Two electrons in a row of four wells, in one dimension

Two electrons (ħ = m = 1) move in the continuum on the whole line, in the potential v(x) = −5 exp(−(x + 3)²) − 4 exp(−(x + 1)²) − 4 exp(−(x − 1)²) − 4.5 exp(−(x − 3)²). They have the softened Coulomb repulsion w(r) = 1/√(r² + 0.25). E is the lowest singlet, and E′ the lowest triplet.

Bounds, including those on v and orbital energies, are rounded outwards (lower ones down, upper ones up). Gaps come from the printed numbers.

Cutting the line at ±7 with Neumann conditions can only lower E, and v ≥ −0.001 outside. With one or two electrons out there, their repulsion dropped and the rest bounded as below, the energy is at least −3.924 − 0.001 = −3.925 or −2 × 0.001 = −0.002. So a lower bound for |x| < 7 holds on the whole line, up to −3.925.

Inside the cuts, orbitals 1 to 3 have energies of at least −3.924, −3.612, −3.302. Dropping w gives E ≥ −2 × 3.924 = −7.848.

A preliminary trial state gives E ≤ −7.31. Bazley's inequality w ≥ P[P(w + c)⁻¹P]⁻¹P − c holds for any projection P and shift c > 0. If P keeps the orbital products with energy under the cutoff −7.31 + c, all others stay at or above −7.31, and a finite matrix gives the bound. For the orbitals (1,1) alone, ⟨w⟩ ≈ 1.246 would become 1/0.7412 − 0.3 ≈ 1.049 at c = 0.3. The cutoff −7.01 keeps (1,1), (1,2), (1,3) and (2,2), where 1/(w + 0.3) ≈ [[0.741, −0.132, 0.145, −0.021], [−0.132, 1.861, 0.286, 0.121], [0.145, 0.286, 1.344, 0.017], [−0.021, 0.121, 0.017, 0.937]]. From unrounded entries and orbital energies, H becomes [[−6.739, 0.126, −0.179, 0.019], [0.126, −7.263, −0.134, −0.069], [−0.179, −0.134, −6.733, −0.001], [0.019, −0.069, −0.001, −6.446]], which gives −7.314. The final trial state's main configurations in the first eight orbitals have these uncertified weights.
orbitals | energy | in that matrix's lowest state | in the final trial state
(1,2) | −3.924 − 3.612 = −7.536 | 0.9373 | 0.9357
(1,3) | −3.924 − 3.302 = −7.226 | 0.0306 | 0.0311
(1,1) | −2 × 3.924 = −7.848 | 0.0257 | 0.0237
(2,2) | −2 × 3.612 = −7.224 | 0.0064 | 0.0064
(2,3) | −3.612 − 3.302 = −6.914 | left out | 0.0026
all others | – | under 0.0005 | 0.0005

Rayleigh–Ritz with walls at ±7 gives upper bounds, and gaps are relative to w's effect, 0.535.
c | cutoff | Neumann states | lower | upper | gap | time
0.3 | −7.01 | 4 | −7.3137 | −7.3090 | 0.88% | 40 ms
2 | −5.31 | 13 | −7.312715 | −7.312641 | 0.014% | 50 ms
5 | −2.31 | 43 | −7.3126929 | −7.3126845 | 0.0016% | 50 ms
So −7.3126929 ≤ E ≤ −7.3126845. Removing one electron leaves one electron in [−3.92303, −3.92302], costing 3.3896545 to 3.3896729.

The same method encloses the other state.
state | bound without w (inside the cuts) | main orbitals and weight | lower | upper | minus E
lowest triplet | −7.536 | (1,2), 97% | −7.3113805 | −7.3113718 | [0.0013040, 0.0013211]

Other repulsions give:
w | E | E′ − E
0.1/√(r² + 0.25) | [−7.72390, −7.72389] | [0.21346, 0.21348]
0.25/√(r² + 0.25) | [−7.55630, −7.55628] | [0.08062, 0.08065]
0.5/√(r² + 0.25) | [−7.42722, −7.42721] | [0.00778, 0.00780]
1.5/√(r² + 0.25) | [−7.20764, −7.20763] | [0.00040, 0.00042]